One electron on the bare nuclei of C₃H₇Cl (SMILES CCCCl)

The 11 nuclei of C₃H₇Cl are fixed by this idealized Z-matrix, in bohr and degrees:
C1
C2 C1 2.9
C3 C2 2.9 C1 113
Cl4 C3 3.35 C2 112 C1 −65
H5 C1 2.05 C2 112 C3 65
H6 C1 2.05 C2 110 C3 −175
H7 C1 2.05 C2 111 C3 −55
H8 C2 2.05 C1 108 H5 −175
H9 C2 2.05 C1 109 H5 −60
H10 C3 2.05 C2 111 C1 55
H11 C3 2.05 C2 110 C1 175
One nonrelativistic electron in ℝ³ has H = −½Δ − Σ Zᵢ/rᵢ in atomic units. We enclose the deepest levels of this ion, C₃H₇Cl⁴¹⁺.

Bounds are rounded outwards (lower ones down, upper ones up). Percentages come from the printed numbers.

Near a nucleus Z, the other 10 attract by Φ + U₁ + U₂ + …, where the multipole Uₗ has the angular mean square (Mₗrˡ)²/(2l+1), so M₁ is the field. Its 1s level should be near e = −Z²/2 − Φ. Distances are shown rounded, but all sums use them unrounded.
Cl4: Φ = 6/6.14 + 6/5.19 + 6/3.35 + 1/5.51 + 1/8.01 + 1/6.79 + 1/6.97 + 1/5.59 + 1/4.42 + 1/4.43 ≈ 5.152, so e ≈ −149.652. The fields, 0.53 from C3, 0.22 from C2, 0.16 from C1, 0.051 from H10 and 6 more, combine to M₁ = 1.03; M₂ = 0.215 and M₃ = 0.051.

Cutting space into disjoint balls and their exterior, with Neumann conditions, lowers every level. For a nucleus alone in a ball of radius d, the slopes of hydrogen's regular s and p solutions at Zd give floors, in units of Z²: Cl (d = 0.9) has its first two levels above −0.501×289 and −0.126×289; C (d = 0.7) has no level under −0.522×36; H (d = 0.6) has no level under −2.557. In Cl4's ball the others attract by at most Σ Z/(distance − 0.9) ≈ 6/5.24 + 6/4.29 + 6/2.45 + 1/4.61 + 1/7.11 + 1/5.89 + 1/6.07 + 1/4.69 + 1/3.52 + 1/3.53, which rounds up to 6.5. The exterior's potential is harmonic, so it is lowest on some ball's surface. For each ball, here are that attraction, the floors under its first two levels, and the floor under the potential on its surface.
ball | others | first | second | surface
C1 | 10.6 | −29.4 | – | −19.2
C2 | 12.2 | −31.0 | – | −20.8
C3 | 13.3 | −32.1 | – | −21.9
Cl4 | 6.5 | −151.3 | −43.0 | −25.4
H10 (the worst H) | 13.0 | −15.6 | – | −14.7
So at most one level lies under ρ = −43, set by Cl4's second level, and the ground energy is at least −151.3, against −882 for the united atom. The balls tried give no ρ a full hartree above the 1s levels of C, so those aren't enclosed.

With that count, Temple's lower bound lies about σ²/(−43 − e) under the energy of a trial function with variance σ². A plain 1s has σ² ≈ M₁²/Z² + 9M₂²/2Z⁴ + 45M₃²/Z⁶. The factor 1 + Σ Uₗ(1/(lZ²) + r/((l+1)Z)), over l ≤ L, cancels those multipoles and gains about 9M₁²/4Z⁴ + 15M₂²/2Z⁶ + 525M₃²/8Z⁸.
Cl4: σ² ≈ 1.03²/289 + 0.215²/18560 + 0.051²/536390 ≈ 0.0037, and with every remainder bounded it is at most 0.0037, costing 0.0037/107 = 3.5×10⁻⁵. Polarizing gains 2.9×10⁻⁵ + 1.4×10⁻⁸ + 2.4×10⁻¹¹, and leaves σ² ≤ 2.7×10⁻⁶, 1.2×10⁻⁸, 6.0×10⁻⁹ for L = 1, 2, 3.

Temple's and Ritz's bounds take 0.1 s of interval arithmetic. The table has the level's enclosure without polarization, its widths before rounding as L grows, and the best enclosure.
level | near | L=0 | widths at L=1, 2, 3 | best | width/Φ
1 | Cl4 | [−149.652374, −149.652338] | 2×10⁻⁸, 1×10⁻¹⁰, 6×10⁻¹¹ | [−149.652367337, −149.652367336] | 2×10⁻⁸%

To more digits Cl4's e is in [−149.6523387, −149.6523386], so level 1 lies between 2.86×10⁻⁵ and 2.88×10⁻⁵ below it. The balls' −151.3 was 1.1% too low.